Bounds from closed walks for the Hubbard model on the plaquette ladder at n = 1

Spin-½ electrons move on an infinite one-dimensional lattice with sites A, B, C and D in each cell. Each cell's bonds, with the far end's cell offset in brackets, are of three types:
  α (in plaquettes): A–B, C–D, with t = 1
  β (in plaquettes): A–C, B–D, with t = 1
  γ (between plaquettes): B–A(1), D–C(1), with t = 0.5
Each site has three bonds.

  H = −Σ_bonds t T_ij + Σ_sites U d_i,

with T_ij = Σ_σ (c†_iσ c_jσ + h.c.), n_i = n_i↑ + n_i↓ and d_i = n_i↑ n_i↓. Here U = 5. There is n = 1 electron per site, and e is the ground-state energy per site. What do closed walks prove about e and ⟨d⟩?

Bounds are rounded outwards (lower ones down, upper ones up). Gaps come from the printed bounds, as does the percentage after “at least”, which is rounded down.

The Langer–Mattis bound. The lattice is bipartite, with A and D on one side and B and C on the other, so averaging over particle–hole conjugation makes every ⟨n_iσ⟩ = ½. Then b_iσ = (2n_i,−σ − 1)c_iσ has {b, b†} = 1 and ⟨{c, b†}⟩ = 0, so c and b obey Pauli's principle as two orbitals would. Since d = (c†b + b†c)/4 + n_σ/2, H is quadratic in them apart from U/4 per site, and a level ε of the hopping matrix gives the block [[ε, 0.625], [0.625, 0]] for each spin. Filling the negative levels gives
  e ≥ 1.25 − avg √(ε² + 1.5625),
where avg is the mean over that matrix's spectrum. The Fermi sea in a staggered magnetic field ±Δ has ⟨d_i⟩ = ¼ − m_i², m_i being its staggered shift of ⟨n_i↑⟩. With |U|m² ≥ 2Δm − Δ²/|U|,
  e ≤ 1.25 + Δ²/5 − avg √(ε² + Δ²).

At wave number k the levels solve ε⁴ − (4.5 + 2 cos k)ε² + 0.5625 + 0.5 cos k + 0.5 cos 2k = 0. Let w count the walks of j steps to each site, weighted by the product of their t. Then Σw², averaged over the start, is M_2j = avg ε^2j.
  From A (and likewise B, C and D), by j:
    1: 1 on B, C; 0.5 on B(−1). Σw² = 2.25.
    2: 2.25 on A; 2 on D; 1 on D(−1); 0.5 on A(−1), A(1). Σw² = 10.5625.
    3: 4.75 on C; 4.5 on B; 2.625 on B(−1); 1.5 on C(−1), C(1); 0.5 on B(1); 0.25 on B(−2). Σw² = 54.515625.
    4: 10.5625 on A; 10 on D; 6.5 on D(−1); 4.25 on A(−1), A(1); 2 on D(1); 1 on D(−2); 0.25 on A(−2), A(2). Σw² = 75537/256.
Carried on to j = 6, this gives M_2 = 2.25, M_4 = 10.5625, M_6 = 54.515625, M_8 = 75537/256, M_10 ≈ 1647.1 and M_12 ≈ 9387.9. Numbers marked ≈ are rounded from exact fractions, which the later steps use.

In x = ε², the square root has negative even derivatives and positive odd ones. So Gauss's quadrature overestimates its mean, and Radau's, with an extra node at x = 0, underestimates it.
  One Gauss node, at M_2: e ≥ 1.25 − √(2.25 + 1.5625) ≥ −0.7026.
  One Radau node, at M_4/M_2 = 169/36 with weight M_2²/M_4 = 81/169, and Δ = 2.1: 1.25 + 0.882 − (88/169) × 2.1 − (81/169)√(169/36 + 4.41) gives e ≤ −0.4076.
More nodes are zeros of the orthogonal polynomials P_(j+1) = εP_j − a_j P_(j−1), with a_j = 2.25, 22/9, 355/396, 9171/3905, ≈1.3346, ≈1.0150. An equation with ≈ has rounded coefficients, and the nodes solve the exact one. Each sum is of weight × square root, and its bound is certified from unrounded values.
  Gauss, to M_6: 176x² − 984x + 355 = 0 at 0.38765 and 5.20326; 0.61327 × 1.39648 + 0.38673 × 2.60111 ≈ 1.86235, so e ≥ −0.6124.
  Radau, to M_8, Δ = 2.1: 5680x² − 45096x + 74079 = 0 at 2.32151 and 5.61793; 0.44018 × 2.10000 + 0.27152 × 2.59452 + 0.28830 × 3.16669 ≈ 2.54180, so e ≤ −0.4098.
  Gauss, to M_10: x³ − 9.274x² + 20.504x − 2.692 ≈ 0 at 0.14003, 3.28919 and 5.84483; 0.51408 × 1.30481 + 0.25907 × 2.20266 + 0.22685 × 2.72164 ≈ 1.85882, so e ≥ −0.6089.
  Radau, to M_12, Δ = 2.1: x³ − 10.289x² + 28.563x − 15.93 ≈ 0 at 0.74153, 3.63090 and 5.91665; 0.36580 × 2.10000 + 0.18090 × 2.26970 + 0.24770 × 2.83565 + 0.20560 × 3.21351 ≈ 2.54186, so e ≤ −0.4098.
Walks of 16 steps give −0.6088 ≤ e ≤ −0.4098, and of 24 or 32 steps give −0.6087 ≤ e ≤ −0.4098, in <0.1 s. By Radau's rule the lower formula is at most −0.6086.

Anderson's bound instead spreads one cell of H − μN over equivalent terms of an operator h on the sites A0 B0 C0 D0 A1 C1, numbered from 1, and takes its lowest level over all particle numbers. Sites are named by position, so B1 is site B of cell 1. The best weights, at μ = 2.5, round to
  h = −2(T_12 + T_34)/2 − 0.6 T_13 − 1.38 T_24 − 0.02 T_56 − (T_25 + T_46)/2 + 5.19(d_1 + d_3)/2 + 15.12(d_2 + d_4)/2 − 0.31(d_5 + d_6)/2 − 2.59(n_1 + n_3)/2 − 7.56(n_2 + n_4)/2 + 0.15(n_5 + n_6)/2.
With 0, 1, 2, … electrons the lowest levels are about 0.00, −5.48, −9.44, −10.86, −12.133, −12.115, −12.147, −12.120, −12.142, −10.87, −9.44, −5.48, 0.00. The proved minimum gives e ≥ [−12.1472 + 2.5 × 4]/4 = −0.5368. A separate certificate, not shown, has less rounded coefficients, and its own minimum over all particle numbers gives −0.5367.
Below, U varies, and the best bounds' gap is relative to |upper bound|.
U | Langer–Mattis | cluster | upper bound | gap
1.25 | −0.9612 | −1.0507 | −0.8854 | 8.6%
2.5 | −0.8113 | −0.8269 | −0.6634 | 22%
5 | −0.6087 | −0.5367 | −0.4098 | 31%
10 | −0.3886 | −0.3016 | −0.2196 | 37%
20 | −0.2154 | −0.1572 | −0.1118 | 41%
The cluster is better at U = 5, 10 and 20. At large U the two formulas tend to −4.5/|U| and −2.25/|U|.

At U = 5, a matrix-product state of bond dimension 100 improves the upper bound to −0.4876, so at least 39% of the gap between the two 32-step bounds lies on the upper side. Thus −0.5367 ≤ e ≤ −0.4876. The lower bound comes from the separate certificate for the cluster. Since e is concave in U with slope ⟨d⟩, the chord to U = 10 gives ⟨d⟩ ≥ (−0.3016 + 0.4876)/5 ≥ 0.037, and that to U = 1.25 gives ⟨d⟩ ≤ (−0.4876 + 0.9612)/3.75 ≤ 0.127. Uncertified, the lower formula's slope is 0.064, and the best trial state has 0.064.